Order of two Bloch levels at Γ in a tetragonal lattice with space group P4/nnc

A particle in the infinite continuum has H = −∇² + V, with

V = −0.2 C₁ + 0.2 C₂ − 0.1 C₃
C₁ = sin x sin z + sin y sin z
C₂ = sin x sin y
C₃ = cos 3x cos y cos z − cos x cos 3y cos z

The coordinates are the phases bᵢ·r of the cell's reciprocal basis, so ∇² = ∂x² + ∂y² + 0.75∂z², with energies in units of ħ²b₁²/2m. Reciprocal vectors G = (h, j, l) have integer entries, and |G|² = h² + j² + 0.75l².

At Bloch vector k = (0, 0, 0), sector A is even under (x, y, z) → (x + π, y + π, −z), and odd under (−x, y + π, z + π) and (−y, −x, z + π). Sector B is odd under (−x, y + π, z + π), (−y, −x, z + π) and (x + π, y + π, −z). Bound their lowest levels, E_A and E_B, and Δ = E_B − E_A.

Bounds are rounded outwards (lower ones down, upper ones up). Percentages, and bounds on Δ for this V, come from the printed numbers.

Term by term V ≥ −(0.2×2 + 0.2×1 + 0.1×2) = −0.8, and subdividing the cell proves V ≥ v = −0.231.

Sector A has symmetrized waves of kinetic energy 0.75, 2.75, 4, …, of which ten are needed.

function | kinetic energy t | mean square
f₁ = cos z | 0.75 | 1/2
f₂ = sin x sin y cos z | 2.75 | 1/8
f₃ = sin x sin 2z + sin y sin 2z | 4 | 1/2
f₄ = cos 2x cos z + cos 2y cos z | 4.75 | 1/2
f₅ = cos 2x sin y sin 2z + sin x cos 2y sin 2z | 8 | 1/4
f₆ = cos 2x cos 2y cos z | 8.75 | 1/8
f₇ = cos 3x cos y − cos x cos 3y | 10 | 1/2
f₈ = cos 3x cos y cos 2z − cos x cos 3y cos 2z | 13 | 1/4
f₉ = sin 4x sin 2y − sin 2x sin 4y | 20 | 1/2
f₁₀ = sin 4x sin 2y cos 2z − sin 2x sin 4y cos 2z | 23 | 1/4

C₁f₁ = (1/2) f₃
C₂f₁ = f₂
C₃f₁ = (1/2) f₇ + (1/2) f₈
Vf₁ = 0.2 f₂ − 0.1 f₃ − 0.05 f₇ − 0.05 f₈
C₁f₂ = (1/4) f₃ − (1/4) f₅
C₂f₂ = (1/4) f₁ − (1/4) f₄ + (1/4) f₆
C₃f₂ = (1/8) f₉ + (1/8) f₁₀
Vf₂ = 0.05 f₁ − 0.05 f₃ − 0.05 f₄ + 0.05 f₅ + 0.05 f₆ − 0.0125 f₉ − 0.0125 f₁₀

So f₁ has energy θ = 0.75, and squared couplings (after normalization) w₂ = 0.2²/4 = 0.01, w₃ = 0.1² = 0.01, w₇ = 0.05² = 0.0025 and w₈ = 0.05²/2 = 0.00125. Orthogonal to f₁ and f₂, H ≥ t + v ≥ 4 − 0.231 = 3.769. So E = 0.7416 is a lower bound if the Schur complement of H − E on f₁ and f₂ is nonnegative. Each other function lowers that by at most the product of its couplings over t + v − E, which leaves 1/2 × [[a, b], [b, c]], with
a = 0.0084 − 0.01/3.0274 − 0.0025/9.0274 − 0.00125/12.0274 ≥ 0.00471
c = 0.5021 − 0.0025/3.0274 − 0.0025/3.7774 − 0.00125/7.0274 − 0.000625/7.7774 − (1/6400)/19.0274 − (1/12800)/22.0274 ≥ 0.50034
|b| = |0.05 − 0.005/3.0274| ≤ 0.04835
As a > 0 and ac ≥ b², E_A ≥ 0.7416. From above, f₁ + u f₂ has energy (0.75 + 0.1 u + 0.6875 u²)/(1 + 0.25 u²), and u = −0.1 gives E_A ≤ 0.7451.

Sector B starts at t = 0.75, 1, 2.75, …, of which ten are needed.

function | t | mean square
g₁ = sin z | 0.75 | 1/2
g₂ = sin x + sin y | 1 | 1
g₃ = sin x sin y sin z | 2.75 | 1/8
g₄ = sin x cos 2z + sin y cos 2z | 4 | 1/2
g₅ = cos 2x sin z + cos 2y sin z | 4.75 | 1/2
g₆ = cos 2x sin y + sin x cos 2y | 5 | 1/2
g₇ = sin 2x cos y cos z − cos x sin 2y cos z | 5.75 | 1/4
g₈ = cos 3x cos y sin 2z − cos x cos 3y sin 2z | 13 | 1/4
g₉ = cos 3x sin 2y cos z − sin 2x cos 3y cos z | 13.75 | 1/4
g₁₀ = sin 4x cos y cos z − cos x sin 4y cos z | 17.75 | 1/4

C₁g₁ = (1/2) g₂ − (1/2) g₄
C₂g₁ = g₃
C₃g₁ = (1/2) g₈
Vg₁ = −0.1 g₂ + 0.2 g₃ + 0.1 g₄ − 0.05 g₈
C₁g₂ = g₁ + 2 g₃ − (1/2) g₅
C₂g₂ = (1/2) g₂ − (1/2) g₆
C₃g₂ = −(1/2) g₇ + (1/2) g₉ + (1/2) g₁₀
Vg₂ = −0.2 g₁ + 0.1 g₂ − 0.4 g₃ + 0.1 g₅ − 0.1 g₆ + 0.05 g₇ − 0.05 g₉ − 0.05 g₁₀

Here θ = 0.75, and w₂ = 0.1²×2 = 0.02, w₃ = 0.2²/4 = 0.01, w₄ = 0.1² = 0.01 and w₈ = 0.05²/2 = 0.00125. Keeping g₁ and g₂, with E = 0.695 below 2.75 − 0.231:
a = 0.055 − 0.01/1.824 − 0.01/3.074 − 0.00125/12.074 ≥ 0.0461
c = 0.81 − 0.04/1.824 − 0.01/3.824 − 0.01/4.074 − 0.00125/4.824 − 0.00125/12.824 − 0.00125/16.824 ≥ 0.7825
|b| = |−0.2 + 0.02/1.824| ≤ 0.1891
As a > 0 and ac ≥ b², E_B ≥ 0.695. From above, g₁ + u g₂ has energy (0.75 − 0.4 u + 2.2 u²)/(1 + 2 u²), and u = 0.25 gives E_B ≤ 0.700.

So far −0.0501 ≤ Δ ≤ −0.0416, which already puts B lower. Now let P project on a sector's n functions of least kinetic energy, listed above or not. Ritz's upper bound ignores the rest. Schur's lower bound keeps the couplings to them, but lowers V to −0.231 among them. Aronszajn's lowers W = V + 0.231 ≥ 0 to WP(PWP)⁻¹PW, and also bounds the second level, which Temple's inequality needs.

sector | n | Ritz (upper) | Schur | Aronszajn | Temple | (upper − best lower)/splitting | time
A | 1 | 0.7500 | 0.7406 | 0.7410 | 0.7369 | 20% | 5 ms
A | 3 | 0.74233 | 0.74192 | 0.74193 | 0.74040 | 0.87% | 5 ms
A | 7 | 0.74232 | 0.74193 | 0.74193 | 0.74043 | 0.85% | 5 ms
A | 16 | 0.74193915 | 0.74193886 | 0.74193886 | 0.74193648 | 0.00063% | 6 ms
B | 1 | 0.75 | 0.61 | 0.64 | 0.53 | 239% | 5 ms
B | 3 | 0.6989 | 0.6956 | 0.6957 | 0.6731 | 7.0% | 5 ms
B | 7 | 0.69606 | 0.69595 | 0.69595 | 0.69315 | 0.24% | 5 ms
B | 16 | 0.69606 | 0.69595 | 0.69595 | 0.69321 | 0.24% | 6 ms
B | 37 | 0.69595507 | 0.69595503 | 0.69595503 | 0.69595346 | 8.7×10⁻⁵% | 9 ms

Hence −0.04598412 ≤ Δ ≤ −0.04598379, and B is lower. Among all the levels at this k (uncertified), E_A is band 3 and E_B is band 2.

First-order perturbation theory gives Δ = 0, missing the splitting. Second order gives 0.75 − 0.01/2 − 0.01/3.25 − 0.0025/9.25 − 0.00125/12.25 ≈ 0.741551 for A, which is provably too low, by about 0.84% of |Δ|. For B it gives 0.75 − 0.02/0.25 − 0.01/2 − 0.01/3.25 − 0.00125/12.25 ≈ 0.661821, which is provably too low, by about 74% of |Δ|.

With λV in place of V, the two unrounded second-order sums predict Δ ≈ −0.07973 λ².

λ | predicted | certified Δ
−1 | −0.0797 | [−0.0921, −0.0920]
0.25 | −0.00498 | [−0.00436, −0.00435]
0.5 | −0.0199 | [−0.0151, −0.0150]
1 | −0.0797 | [−0.0460, −0.0459]
2 | −0.319 | [−0.119, −0.118]
4 | −1.28 | [−0.258, −0.257]